Ising model on the strained honeycomb lattice: how to share the energy among clusters

The infinite strained honeycomb lattice has sites (0,0), (0,2), repeated with periods (1,3) and (−1,3), with metric R² = 4x² + y². Each site has a spin σ = ±1, and H = Σ J σᵢσⱼ − Σ h σᵢ, counting each pair once, with couplings labelled by symmetry class.

class | R² | example | pairs per site
1 | 4 | (0,0) to (0,2) | 1/2
2 | 5 | (1,−1) to (0,0) | 1
3 | 13 | (0,0) to (1,3) | 2
4′ | 16 | (0,−4) to (0,0) | 1/2

Bound the ground-state energy per site, E₀, for (J₁, J₂, J₃, J₄′, h) = (6, 2, 2, 1, 7), (4, 2, 3, 1, 13) and (8, 7, 1, −2, 6).

With spatial averages M = ⟨σ⟩ and C = ⟨σᵢσⱼ⟩, the energy per site is E = (1/2)J₁C₁ + J₂C₂ + 2J₃C₃ + (1/2)J₄′C₄′ − hM. If a cluster's energy ε averages to E over its symmetry images, then E₀ ≥ min ε. Equal shares divide each coefficient by the number of such terms in the cluster. Optimized shares, from a linear program, move weight between terms that are congruent under the lattice's symmetries. Consistent marginals also allow differences of congruent products that are not in H, which average to zero too. Every bound is checked exactly on all states. The clusters need not be nested, and a site's letter also stands for its value.

sites | cluster | terms in M, C₁, C₂, C₃, C₄′ | states up to symmetry
4 | a (1,−1), b (0,0), c (0,2), d (1,3) | 4, 1, 2, 2, 1 | 10
6 | a (−1,−1), b (1,−1), c (0,0), d (0,2), e (−1,3), f (1,3) | 6, 1, 4, 4, 2 | 24
8 | a (0,−4), b (−1,−1), c (1,−1), d (0,0), e (0,2), f (−1,3), g (1,3), k (0,6) | 8, 1, 4, 8, 4 | 88
10 | a (−1,−1), b (1,−1), c (−2,0), d (0,0), e (2,0), f (−2,2), g (0,2), k (2,2), l (−1,3), m (1,3) | 10, 3, 8, 8, 2 | 288
12 | a (0,−4), b (2,−4), c (1,−3), d (1,−1), e (0,0), f (2,0), g (0,2), k (2,2), l (1,3), m (1,5), o (0,6), p (2,6) | 12, 4, 8, 12, 5 | 1120

The 4-site cluster can be checked by hand. The table below lists its states up to symmetry, with their sums of the terms in M, C₁, C₂, C₃, C₄′, and their energies.
For (6, 2, 2, 1, 7), equal shares for (M, C₁, C₂, C₃, C₄′) are (−7/4, 3, 1, 2, 1/2), which gives ε₁ ≥ −6. Adding (1/4)(a + d) − (1/4)(b + c), which averages to 0, gives ε₁′ ≥ −11/2.
For (4, 2, 3, 1, 13), equal shares are (−13/4, 2, 1, 3, 1/2), which gives ε₂ ≥ −8. Adding (5/12)(a + d) − (5/12)(b + c), which averages to 0, gives ε₂′ ≥ −43/6.
For (8, 7, 1, −2, 6), equal shares are (−3/2, 4, 7/2, 1, −1), which gives ε₃ ≥ −8.

abcd | sums of its terms | 4ε₁ | 2ε₁′ | 4ε₂ | 6ε₂′ | 2ε₃
++++ | 4, 1, 2, 2, 1 | 10 | 5 | −10 | −15 | 12
+++− | 2, 1, 0, 0, −1 | −4 | −3 | −20 | −35 | 4
++−+ | 2, −1, 0, 0, 1 | −24 | −11 | −32 | −43 | −16
++−− | 0, −1, 2, −2, −1 | −22 | −11 | −26 | −39 | 4
+−+− | 0, −1, −2, 2, −1 | −6 | −3 | 6 | 9 | −16
+−−+ | 0, 1, −2, −2, 1 | −10 | −3 | −22 | −23 | −12
+−−− | −2, 1, 0, 0, −1 | 24 | 13 | 32 | 53 | 16
−++− | 0, 1, −2, −2, 1 | −10 | −7 | −22 | −43 | −12
−+−− | −2, −1, 0, 0, 1 | 4 | 1 | 20 | 25 | −4
−−−− | −4, 1, 2, 2, 1 | 66 | 33 | 94 | 141 | 36

For (6, 2, 2, 1, 7), take σ = −1 only where y ≡ 0, 5 mod 6 (4-site cell). Its moments (M, C₁, C₂, C₃, C₄′) are (0, −1, 1, −1, −1), so E₀ ≤ −11/2. The table gives a lowest state of each cluster under equal shares, and its lower bounds. Gaps, in brackets, are relative to the ordering energy (a uniformly random configuration’s energy minus this one’s), 11/2. Consistent marginals gain nothing over optimized shares on these clusters. An entry “same” repeats the bound to its left.

sites | lowest state | equal | optimized
4 | ++−+ | −6 (9.1%) | −11/2
6 | +++−++ | −43/6 (30%) | −11/2
8 | +++−+++− | −13/2 (18%) | −11/2
10 | +++++−−−−− | −11/2 | same
12 | +++−−−+++−++ | −71/10 (29%) | −11/2

So E₀ = −11/2. On 4 sites equal shares pick ++−+, which, averaged over the cluster's symmetries, gives ⟨b⟩ = 0 but ⟨a⟩ = 1, although these are congruent.

For (4, 2, 3, 1, 13), take σ = −1 only where y ≡ 0, 5 mod 9 (6-site cell). Its moments are (1/3, −1/3, −1/3, −1/3, 1), so E₀ ≤ −43/6. Gaps, in brackets, are relative to the ordering energy, 43/6. Consistent marginals gain nothing over optimized shares on these clusters.

sites | lowest state | equal | optimized
4 | ++−+ | −8 (12%) | −43/6
6 | +++−++ | −61/6 (42%) | −43/6
8 | ++++−+++ | −17/2 (19%) | −43/6
10 | −−++++++−− | −81/10 (13%) | −43/6
12 | +++−++++−+++ | −61/6 (42%) | −43/6

So E₀ = −43/6.

For (8, 7, 1, −2, 6), take σ = −1 only where y ≡ 0 mod 3 (2-site cell). Its moments are (0, −1, −1, 1, −1), so E₀ ≤ −8. Gaps, in brackets, are relative to the ordering energy, 8. Consistent marginals gain nothing over optimized shares on these clusters.

sites | lowest state | equal | optimized
4 | ++−+ | −8 | same
6 | +++−++ | −9 (13%) | −8
8 | +++−+−−+ | −11 (38%) | −8
10 | +++−+−−−++ | −241/30 (0.42%) | −8
12 | ++−+−−++−−++ | −137/15 (14%) | −8

So E₀ = −8. On 6 sites equal shares pick +++−++, which gives ⟨c⟩ = 0 but ⟨a⟩ = 1.

The linear programs for the two largest clusters took 0.1 s on 10 sites and 0.4 s on 12 sites.